An electron in a tetragonal nanocrystal with 16 facets

In nm, the crystal is cut out by x + y + z ≤ 8 and x + 2z ≤ 10, with their images under all sign changes and the exchange of x and y. Bound the lowest eigenvalue λ of the continuum −∇² with hard walls, and the confinement energy 38.1λ/m meV for an effective mass of m = 0.04 electron masses.

Bounds are rounded outwards (lower ones down, upper ones up). Gaps, percentages and energies in meV come from the printed bounds.

facet | copies | corners | area | distance from (0, 0, 0) | copies×area/distance
x + y + z = 8 | 8 | (8, 0, 0), (0, 8, 0), (0, 6, 2), (2, 2, 4), (6, 0, 2) | 20√3 | 8√3/3 | 60
x + 2z = 10 | 8 | (2, −2, 4), (6, 0, 2), (2, 2, 4), (0, 0, 5) | 6√5 | 2√5 | 24

The volume is 1280/3 + 160 = 1760/3, and a ball of that volume has a lower level (Faber–Krahn), so λ ≥ 0.3659. A trial state that is constant on scaled copies of the surface gives λ ≤ π²Σ(area/distance)/(3×volume) ≈ π²×84.000/(3×586.67), at most 0.4711.

The section at height z or −z has the area S = 128 − 32z + 2z² for 0 ≤ z ≤ 2, 112 − 16z − 2z² for 2 ≤ z ≤ 4 and 400 − 160z + 16z² for 4 ≤ z ≤ 5. By Faber–Krahn in the plane it costs at least V = (2.4048255…)²π/S, so the lowest level of −f″ + Vf is a lower bound. With each slab's least V, integrate −f″ + Vf = 0.324f downwards from f(5) = 0:

down to z | largest S | V ≥ | −f′/f
4.75 | 1.000 | 18.1 | 5.38
4.5 | 4.000 | 4.54 | 2.84
4.25 | 9.000 | 2.01 | 1.93
4 | 16.00 | 1.13 | 1.44
3.75 | 23.88 | 0.760 | 1.14
3.5 | 31.50 | 0.576 | 0.938
3.25 | 38.88 | 0.467 | 0.789
3 | 46.00 | 0.394 | 0.674
2.75 | 52.88 | 0.343 | 0.581
2.5 | 59.50 | 0.305 | 0.503
2.25 | 65.88 | 0.275 | 0.436
2 | 72.00 | 0.252 | 0.377
1.75 | 78.13 | 0.232 | 0.323
1.5 | 84.50 | 0.215 | 0.274
1.25 | 91.13 | 0.199 | 0.227
1 | 98.00 | 0.185 | 0.182
0.75 | 105.1 | 0.172 | 0.137
0.5 | 112.5 | 0.161 | 0.093
0.25 | 120.1 | 0.151 | 0.049
0 | 128.0 | 0.141 | 0.0027

With no node and f still growing at the middle, λ ≥ 0.324. Among states even under x → −x, y → −y and z → −z, Liu's Crouzeix–Raviart bound (9048 faces) puts the first two levels above 0.380 and 0.969. Given the second, Lehmann–Goerisch turns each Ritz upper bound into a lower one, here with polynomials on 50 tetrahedra:

degree | functions | lower | upper | gap/upper | time
2 | 75 | 0.3967 | 0.4050 | 2.0% | 10 ms
3 | 242 | 0.39990 | 0.40032 | 0.10% | 30 ms
4 | 562 | 0.400057 | 0.400153 | 0.024% | 70 ms
6 | 1861 | 0.400100 | 0.400117 | 0.0042% | 0.5 s

With 0.400100 ≤ λ ≤ 0.400117, the energy is 381.095 to 381.112 meV, of which Faber–Krahn proves 91% and the slices 81%. The lowest level that is odd under x → −x lies in [0.76232, 0.76254], by the same method, so it is 344.99 to 345.23 meV higher. The lowest level that is odd under z → −z lies in [0.90954, 0.91005], by the same method, so it is 485.22 to 485.73 meV higher.